A sum of squares for free fermions on a wheel with five spokes

The c are fermion operators, and n = c†c. There are N particles. Enclose the lowest eigenvalue E₀ of
  (a) H = −3n₆ + (c†₁c₂ + c†₁c₅ − c†₁c₆ + c†₂c₃ − c†₂c₆ + c†₃c₄ − c†₃c₆ + c†₄c₅ − c†₄c₆ − c†₅c₆ + h.c.); N = 3
  (b) H = −n₆ − (c†₁c₂ + c†₁c₅ + c†₁c₆ + c†₂c₃ + c†₂c₆ + c†₃c₄ + c†₃c₆ + c†₄c₅ + c†₄c₆ + c†₅c₆ + h.c.); N = 2

Bounds are rounded outwards (lower ones down, upper ones up). Unless stated otherwise, percentages come from the rounded numbers as printed.

(a) The aim is to write the energy as a constant plus squares A†A, whose means cannot be negative. H is unchanged by complex conjugation and the site permutations (1 2 3 4 5) and (1 2)(3 5). Average the ground state over the group that these generate, and write ≃ between operators that then have equal means. Then H ≃ −3n₆ + 10c†₁c₂ − 10c†₁c₆. Take
  A₁ = 2c₁ + 2c₄ + 3c₅ − c₆
    A₁†A₁ = 4n₁ + 4n₄ + 9n₅ + n₆ + (4c†₁c₄ + 6c†₁c₅ − 2c†₁c₆ + 6c†₄c₅ − 2c†₄c₆ − 3c†₅c₆ + h.c.) ≃ 17n₁ + n₆ + 24c†₁c₂ + 8c†₁c₃ − 14c†₁c₆
  A₂ = 2c†₁ − c†₂ + 2c†₃ + 3c†₆
    A₂†A₂ = 18 − 4n₁ − n₂ − 4n₃ − 9n₆ + (2c†₁c₂ − 4c†₁c₃ − 6c†₁c₆ + 2c†₂c₃ + 3c†₂c₆ − 6c†₃c₆ + h.c.) ≃ 18 − 9n₁ − 9n₆ + 8c†₁c₂ − 8c†₁c₃ − 18c†₁c₆
  (Σn − 3) ≃ −3 + 5n₁ + n₆, whose mean is 0
Let W = 5A₁†A₁ + 5A₂†A₂ − 8(Σn − 3), and compare it with the energy term by term:
operator | coefficient in W | in 16H
c†₁c₂ | 5·24 + 5·8 = 160 | 160
c†₁c₆ | 5·(−14) + 5·(−18) = −160 | −160
n₆ | 5 + 5·(−9) − 8 = −48 | −48
n₁ | 5·17 + 5·(−9) − 8·5 = 0 | 0
c†₁c₃ | 5·8 + 5·(−8) = 0 | 0
1 | 5·18 − 8·(−3) = 114 | 0
So 16H ≃ W − 114. As ⟨W⟩ ≥ 0, E₀ ≥ −57/8 = −7.125.

For an upper bound, take the state (unnormalized; a ket lists its sites' occupations, and its own creation operators stand in the order of those sites):
  2|110001⟩ − 3|101001⟩ + 3|100101⟩ − 2|100011⟩ + 2|011001⟩ − 3|010101⟩ + 3|010011⟩ + 2|001101⟩ − 3|001011⟩ + 2|000111⟩ on sites 1, 2, 3, 4, 5 and 6, with ⟨c†₁c₂⟩ = ⟨c†₁c₅⟩ = ⟨c†₂c₃⟩ = ⟨c†₃c₄⟩ = ⟨c†₄c₅⟩ = −21/65, ⟨c†₁c₆⟩ = ⟨c†₂c₆⟩ = ⟨c†₃c₆⟩ = ⟨c†₄c₆⟩ = ⟨c†₅c₆⟩ = 0, ⟨n₆⟩ = 1
This gives 10·(−21/65) = −42/13 from the hopping and −3 from the site terms. So ⟨H⟩ = −81/13 ≤ −6.2307.

Hence −7.125 ≤ E₀ ≤ −6.2307, a gap of 28% of the energy that the trial state gains by hopping (3.231). Numerically (uncertified) E₀ ≈ −7.0902, so the upper bound has 96% of the slack. Of the unrounded lower bound's slack in the ground state, in shares rounded to add up, the squares in turn hold 50%, 50%.

(b) Average as before. Then H ≃ −n₆ − 10c†₁c₂ − 10c†₁c₆. Take
  A₁ = 2c₁ − 10c₂ + 7c₃ − 9c₄ + 7c₆
    A₁†A₁ = 4n₁ + 100n₂ + 49n₃ + 81n₄ + 49n₆ − (20c†₁c₂ − 14c†₁c₃ + 18c†₁c₄ − 14c†₁c₆ + 70c†₂c₃ − 90c†₂c₄ + 70c†₂c₆ + 63c†₃c₄ − 49c†₃c₆ + 63c†₄c₆ + h.c.) ≃ 234n₁ + 49n₆ − 306c†₁c₂ + 172c†₁c₃ − 140c†₁c₆
  A₂ = c†₁ + c†₂ + c†₃ + c†₄ + c†₅ + 2c†₆
    A₂†A₂ = 9 − n₁ − n₂ − n₃ − n₄ − n₅ − 4n₆ − (c†₁c₂ + c†₁c₃ + c†₁c₄ + c†₁c₅ + 2c†₁c₆ + c†₂c₃ + c†₂c₄ + c†₂c₅ + 2c†₂c₆ + c†₃c₄ + c†₃c₅ + 2c†₃c₆ + c†₄c₅ + 2c†₄c₆ + 2c†₅c₆ + h.c.) ≃ 9 − 5n₁ − 4n₆ − 10c†₁c₂ − 10c†₁c₃ − 20c†₁c₆
  (Σn − 2) ≃ −2 + 5n₁ + n₆, whose mean is 0
Let W = A₁†A₁ + 17A₂†A₂ − 30(Σn − 2):
operator | in W | in 48H
c†₁c₂ | −306 + 17·(−10) = −476 | −480
c†₁c₆ | −140 + 17·(−20) = −480 | −480
n₆ | 49 + 17·(−4) − 30 = −49 | −48
n₁ | 234 + 17·(−5) − 30·5 = −1 | 0
c†₁c₃ | 172 + 17·(−10) = 2 | 0
1 | 17·9 − 30·(−2) = 213 | 0
So 48H ≃ W − 213 + n₁ + n₆ − 4c†₁c₂ − 2c†₁c₃. As ⟨W⟩ ≥ 0 and products of n's have means in [0, 1] and the other terms in [−½, ½], E₀ ≥ (−213 − 2 − 1)/48 = −9/2 = −4.5.

For an upper bound, fill the orthogonal orbitals (−1, −2, 0, 2, 1, 0) and (1, 1, 1, 1, 1, 2). Then γᵢⱼ = ⟨c†ᵢcⱼ⟩ is the sum of vᵢvⱼ/|v|² over the orbitals v, so γ₁₁ = γ₅₅ = 19/90, γ₂₂ = γ₄₄ = 23/45, γ₃₃ = γ₂₃ = γ₃₄ = 1/9, γ₆₆ = 4/9, γ₁₂ = γ₄₅ = 14/45, γ₁₅ = 1/90, γ₁₆ = γ₂₆ = γ₃₆ = γ₄₆ = γ₅₆ = 2/9. This gives −4·(14/45) − 2·(1/90) − 10·(2/9) − 4·(1/9) = −59/15 from the hopping and −4/9 from the site terms. So ⟨H⟩ = −197/45 ≤ −4.3777.

Hence −4.5 ≤ E₀ ≤ −4.3777, a gap of 3.1% of the energy that the trial state gains by hopping (3.933). Numerically E₀ ≈ −4.4093, so the lower bound has 74% of the slack. The squares hold 20%, 10%, and the leftover terms 70%.